A wire network of eight cells at flux 1/10 per square

1 · · ·
2 3 4 5
2 6 7 8

Equal digits mark the unit squares of one cell, and thin wires follow the cells' outlines. With f = 1/10 flux quanta per square, bound the lowest eigenvalue λ of (−i d/ds − a)², where a is the vector potential along a wire and junctions are Kirchhoff. In a superconductor, λ sets the Little–Parks shift of Tc.

Bounds are rounded outwards (lower ones down, upper ones up). Percentages come from the printed bounds.

From the picture's lower left corner, the junctions are at A(0, 2), B(1, 2), C(2, 2), D(3, 2), E(1, 1), F(2, 1), G(3, 1), H(4, 1), I(1, 0), J(2, 0), K(3, 0). A ring of length P whose flux is δ from an integer costs at least (2πδ/P)². Share out each wire's kinetic energy among rings:

cells enclosed | wires | P | flux | level | share | share×level ≥
1 | AB AB′ | 4 | 1/10 | π²/400 | 1/2 | 0.0123
5 | DG DH GH | 4 | 1/10 | π²/400 | 1/6 | 0.0041
8 | GH GK HK | 4 | 1/10 | π²/400 | 1/6 | 0.0041
5, 8 | DG DH GK HK | 6 | 1/5 | π²/225 | 1/3 | 0.0146
1, 2, 6 | AB′ AI BE EF FJ IJ | 10 | 2/5 | 4π²/625 | 1/6 | 0.0105
4, 7, 8 | CD CF DG FJ GH HK JK | 8 | 3/10 | 9π²/1600 | 1/6 | 0.0092
1, 2, 3, 4 | AB′ AI BC CD DG EF EI FG | 12 | 1/2 | π²/144 | 1/6 | 0.0114
1, 2, 3, 6 | AB′ AI BC CF FJ IJ | 10 | 1/2 | π²/100 | 1/6 | 0.0164
2, 3, 4, 5 | AB AI BC CD DH EF EI FG GH | 12 | 1/2 | π²/144 | 1/6 | 0.0114
2, 3, 6, 7 | AB AI BC CF FG GK IJ JK | 10 | 1/2 | π²/100 | 1/6 | 0.0164
2, 6, 7, 8 | AB AI BE EF FG GH HK IJ JK | 12 | 1/2 | π²/144 | 1/6 | 0.0114
3, 4, 6, 7 | BC BE CD DG EI GK IJ JK | 8 | 2/5 | π²/100 | 1/6 | 0.0164
4, 5, 6, 7 | CD CF DH EF EI GH GK IJ JK | 10 | 2/5 | 4π²/625 | 1/6 | 0.0105
3, 4, 5, 7, 8 | BC BE CD DH EF FJ HK JK | 10 | 1/2 | π²/100 | 1/6 | 0.0164

No wire's shares may exceed 1 in all, and each wire collects share×level from every ring through it. The phase θ is for later.

wire | cells beside it | ℓ | θ = 2πf∫x dy | share used | cost per probability
AB | 1, 2 | 1 | 0 | 1 | 0.0123 + 0.0114 + 0.0164 + 0.0114 = 0.0515
AB′ | 1 | 3 | −π/5 | 1 | 0.0123 + 0.0105 + 0.0114 + 0.0164 = 0.0506
AI | 2 | 3 | 0 | 1 | 0.0105 + 0.0114 + 0.0164 + 0.0114 + 0.0164 + 0.0114 = 0.0775
BC | 3 | 1 | 0 | 1 | 0.0114 + 0.0164 + 0.0114 + 0.0164 + 0.0164 + 0.0164 = 0.0884
BE | 2, 3 | 1 | −π/5 | 2/3 | 0.0105 + 0.0114 + 0.0164 + 0.0164 = 0.0547
CD | 4 | 1 | 0 | 1 | 0.0092 + 0.0114 + 0.0114 + 0.0164 + 0.0105 + 0.0164 = 0.0753
CF | 3, 4 | 1 | −2π/5 | 2/3 | 0.0092 + 0.0164 + 0.0164 + 0.0105 = 0.0525
DG | 4, 5 | 1 | −3π/5 | 1 | 0.0041 + 0.0146 + 0.0092 + 0.0114 + 0.0164 = 0.0557
DH | 5 | 2 | −4π/5 | 1 | 0.0041 + 0.0146 + 0.0114 + 0.0105 + 0.0164 = 0.0570
EF | 3, 6 | 1 | 0 | 1 | 0.0105 + 0.0114 + 0.0114 + 0.0114 + 0.0105 + 0.0164 = 0.0716
EI | 2, 6 | 1 | −π/5 | 2/3 | 0.0114 + 0.0114 + 0.0164 + 0.0105 = 0.0497
FG | 4, 7 | 1 | 0 | 2/3 | 0.0114 + 0.0114 + 0.0164 + 0.0114 = 0.0506
FJ | 6, 7 | 1 | −2π/5 | 2/3 | 0.0105 + 0.0092 + 0.0164 + 0.0164 = 0.0525
GH | 5, 8 | 1 | 0 | 1 | 0.0041 + 0.0041 + 0.0092 + 0.0114 + 0.0114 + 0.0105 = 0.0507
GK | 7, 8 | 1 | −3π/5 | 1 | 0.0041 + 0.0146 + 0.0164 + 0.0164 + 0.0105 = 0.0620
HK | 8 | 2 | −4π/5 | 1 | 0.0041 + 0.0146 + 0.0092 + 0.0114 + 0.0164 = 0.0557
IJ | 6 | 1 | 0 | 1 | 0.0105 + 0.0164 + 0.0164 + 0.0114 + 0.0164 + 0.0105 = 0.0816
JK | 7 | 1 | 0 | 1 | 0.0092 + 0.0164 + 0.0114 + 0.0164 + 0.0105 + 0.0164 = 0.0803

The cheapest wire bounds the whole, so λ ≥ 0.0497, set by EI. From above, London's trial state has constant modulus. If its phase winds (0, 0, 0, 0, 0, 0, 0, 0) times around the cells, its loop currents 2πj obey Kirchhoff's equations, with lengths as resistances and winding − flux as the source:

4j₁ − j₂ = −1/10
−j₁ + 6j₂ − j₃ − j₆ = −1/5
−j₂ + 4j₃ − j₄ − j₆ = −1/10
−j₃ + 4j₄ − j₅ − j₇ = −1/10
−j₄ + 4j₅ − j₈ = −1/10
−j₂ − j₃ + 4j₆ − j₇ = −1/10
−j₄ − j₆ + 4j₇ − j₈ = −1/10
−j₅ − j₇ + 4j₈ = −1/10

Thus j ≈ (−0.0420, −0.0680, −0.0831, −0.0811, −0.0604, −0.0831, −0.0811, −0.0604), and Σj×(right side) ≈ 0.06272. Times 4π², over the total length 24, this gives λ ≤ 0.1032. The windings (0, 1, 0, 0, 0, 0, 0, 0) give the next-lowest value, 0.2092.

Solving on each wire gives an exact count. The levels below k² number Σ⌊kℓ/π⌋ plus the negative pivots of the Hermitian matrix with diagonal Σ cot kℓ and off-diagonals −Σexp(iθ)/sin kℓ.

Here every kℓ is below π, so only the pivots count.

k | pivots, A to K | count
0.3142 | 4.53, 5.88, 7.45, 6.13, 6.93, 8.22, 8.64, 3.34, 3.75, 3.74, 0.00054 | 0
0.3143 | 4.53, 5.88, 7.45, 6.12, 6.93, 8.22, 8.63, 3.34, 3.75, 3.74, −0.0046 | 1

The count gives 0.098721 ≤ λ ≤ 0.098785. The rings reach 50% of that upper bound, and London's exceeds it by 4.5%.

The three methods at this and other fields:

flux f | rings' bound, best shares | λ | London's bound | windings
1/16 | 0.0212 | 0.0397 to 0.0398 | 0.0404 | (0, 0, 0, 0, 0, 0, 0, 0)
1/10 | 0.0528 | 0.098721 to 0.098785 | 0.104 | (0, 0, 0, 0, 0, 0, 0, 0)
1/8 | 0.0738 | 0.147 to 0.148 | 0.162 | (0, 0, 0, 0, 0, 0, 0, 0)
3/16 | 0.0966 | 0.220 to 0.221 | 0.273 | (0, 1, 0, 0, 0, 0, 0, 0)
1/4 | 0.123 | 0.244 to 0.245 | 0.380 | (0, 1, 0, 0, 0, 0, 1, 0)
3/8 | 0.119 | 0.280 to 0.281 | 0.513 | (0, 1, 0, 0, 1, 0, 1, 0)
1/2 | 0.154 | 0.295 to 0.296 | 0.502 | (0, 1, 0, 1, 0, 1, 0, 1)